An off-centre donor in a parabolic wire

The confinement has ω_x = 0.1 and ω_y = 0.1. In effective atomic units and without spin, H = ½p² + 0.005(x − 2)² + 0.005y² − 1/r. Enclose E, the lowest level with even parity under y → −y and even parity under z → −z, in the 3D continuum.

Bounds, including intermediate ones, are rounded outwards (lower ones down, upper ones up), and each ε up to which W ≥ 0 is proved is rounded down. Gaps and percentages come from the printed numbers.

Expanded, H = H₀ − 1/r with H₀ = ½p² + 0.005ρ² − 0.02x + 0.02, where ρ² = x² + y². Its normal modes have Ω = 0.1 along x; Ω = 0.1 along y, and motion along z is free. So its spectrum in the sector starts at E₀ = 0.1.

Dropping the harmonic terms leaves the Coulomb level n = 1, so E ≥ −1/2. Giving 0.495p² to the attraction puts its level n = 1 at −0.5/0.99. Then H₀ − 0.495p² starts at 0.1·√0.01 ≥ 0.0100. Together, E ≥ −0.4951. From above, the trial function e^(−λr) with nℓ, abs(m) = 1s, 0 has ⟨H⟩ = 0.5λ² − λ + 0.02 + 0.01/λ², and λ = 1 gives E ≤ −0.47.

To prove E ≥ ε, show that H − ε has no negative eigenvalue. For a share t of the kinetic energy, write H − ε = [t(p² + λ²)/2 − 1/r] + W. The bracket is diagonal in the Sturmians, which are Coulomb functions with the common exponent λ and ⟨1/r⟩ = 1. Its entries are tλn − 1, with n = radial nodes + ℓ + 1, so only the first few are negative. If W ≥ 0, then W ≥ WP(PWP)⁻¹PW for any projector P (Aronszajn), and with P on a few Sturmians that leaves a finite matrix. For one function φ, with w = ⟨s, Wφ⟩ on each Sturmian s, the determinant changes sign, so that one negative eigenvalue is lifted, if ⟨φ, Wφ⟩ + Σw²/(tλn − 1) < 0. Sturmians left out of a table have w = 0.

Take t = 0.97, λ = 1 and ε = −0.4715. Then H₀ − 0.485p² starts at 0.1·√0.03 ≥ 0.017320. That is at least ε + tλ²/2 = 0.0135, so W ≥ 0. For the single Sturmian φ with nℓ, abs(m) = 1s, 0,
  Wφ = [0.03/r − 0.0085 + 0.005ρ² − 0.02x]φ.
The table has each operator's element between s and φ at λ = 1. By scaling, w is their sum with the weights −0.0085, 0.005 and −0.02, plus 0.03 for s = φ.
s (nℓ, abs(m)) | overlap | ρ² | x | w | tλn − 1 | w²/(tλn − 1)
1s, 0 | 1 | 2 | 0 | 0.03150 | −0.03 | −0.03308
2s, 0 | −√2/2 | −3√2 | 0 | −0.01520 | 0.94 | 2.5e-4
2p, 1 | 0 | 0 | −√2 | 0.02828 | 0.94 | 8.508e-4
3s, 0 | 0 | 2√3 | 0 | 0.01732 | 1.91 | 1.6e-4
3p, 1 | 0 | 0 | √2/2 | −0.01414 | 1.91 | 1.0e-4
3d, 0 | 0 | −√6 | 0 | −0.01225 | 1.91 | 7.9e-5
4s, 0 | 0 | −1 | 0 | −0.005000 | 2.88 | 8.7e-6
4d, 0 | 0 | 1 | 0 | 0.005000 | 2.88 | 8.7e-6
The last column and ⟨φ, Wφ⟩ = 0.03150 add up to −1.2e-4 < 0. That lifts the bracket's only negative entry, so E ≥ −0.4715.

Now P takes all Sturmians with n ≤ N. The upper bound is Rayleigh–Ritz's in the same shells, with its own λ, and both are checked in interval arithmetic.
N | functions | λ | t | lower | upper | gap/binding | seconds, given λ
1 | 1 | 1 | 0.97 | −0.47139 | −0.4700 | 0.0024 | 0.02
2 | 3 | 0.95 | 0.99997 | −0.471162 | −0.471074 | 1.5e-4 | 0.02
3 | 7 | 0.95 | 0.99997 | −0.4711477 | −0.471134 | 2.4e-5 | 0.02
5 | 22 | 0.95 | 0.99997 | −0.47114568 | −0.47114556 | 2.1e-7 | 0.02
The binding energy obeys 0.57114556 ≤ E₀ − E ≤ 0.57114568, and relative gaps use its lower end. The earlier lower bounds fall short of the best upper one by 5.1% (free atom), 4.2% (shared kinetic energy) and 0.062% (one-function projection). For a host like InP (mass 0.08, permittivity 12.5) the energy unit is 13.9 meV, so this level lies about 7.94 meV below E₀.

Perturbation theory from −1/2 adds 0.03 at first order, and −3.583e-4 (ℓ = 0), −0.0009 (ℓ = 1) and −8.333e-5 (ℓ = 2) at second order. Its total, −0.471342, is below the best lower bound by 0.034% of the binding energy.

At N = 3 and λ = 0.95, a small t leaves more Sturmians with tλn < 1, and a large t makes W ≥ 0 fail sooner:
t | 1/(tλ) | W ≥ 0 is proved up to ε = | lower
0.1 | 10.5 | 0.0497 | none found
0.2 | 5.26 | −0.0009 | none found
0.5 | 2.11 | −0.1550 | −0.471181
0.99997 | 1.05 | −0.4507 | −0.4711477
0.99998 | 1.05 | −0.4508 | −0.4711477

The best Ritz function's moments (uncertified), with the first trial's in brackets, are ⟨1/r⟩ ≈ 1.02 (1.00), ⟨x²⟩ ≈ 0.946 (1.00), ⟨y²⟩ ≈ 0.933 (1.00), ⟨z²⟩ ≈ 0.973 (1.00) and ⟨x⟩ ≈ 0.0768 (0). The weights of ℓ = 0, 1 and 2 are 0.9983, 0.0016 and 8.8e-5.

Other levels, bounded the same way:
sector | level | lower | upper | level − E ≥ | ≤
even in y, odd in z | 1 | −0.07339 | −0.07338 | 0.39775 | 0.39777
odd in y, even in z | 1 | −0.03737 | −0.03736 | 0.43377 | 0.43379
odd in y, odd in z | 1 | 0.07482 | 0.07483 | 0.54596 | 0.54598

Varying a factor on the confining frequencies:
factor | E₀ | binding at least | at most
0.3 | 0.03 | 0.52731 | 0.52732
0.7 | 0.07 | 0.55559 | 0.55560
1 | 0.1 | 0.57114 | 0.57115
1.4 | 0.14 | 0.58514 | 0.58515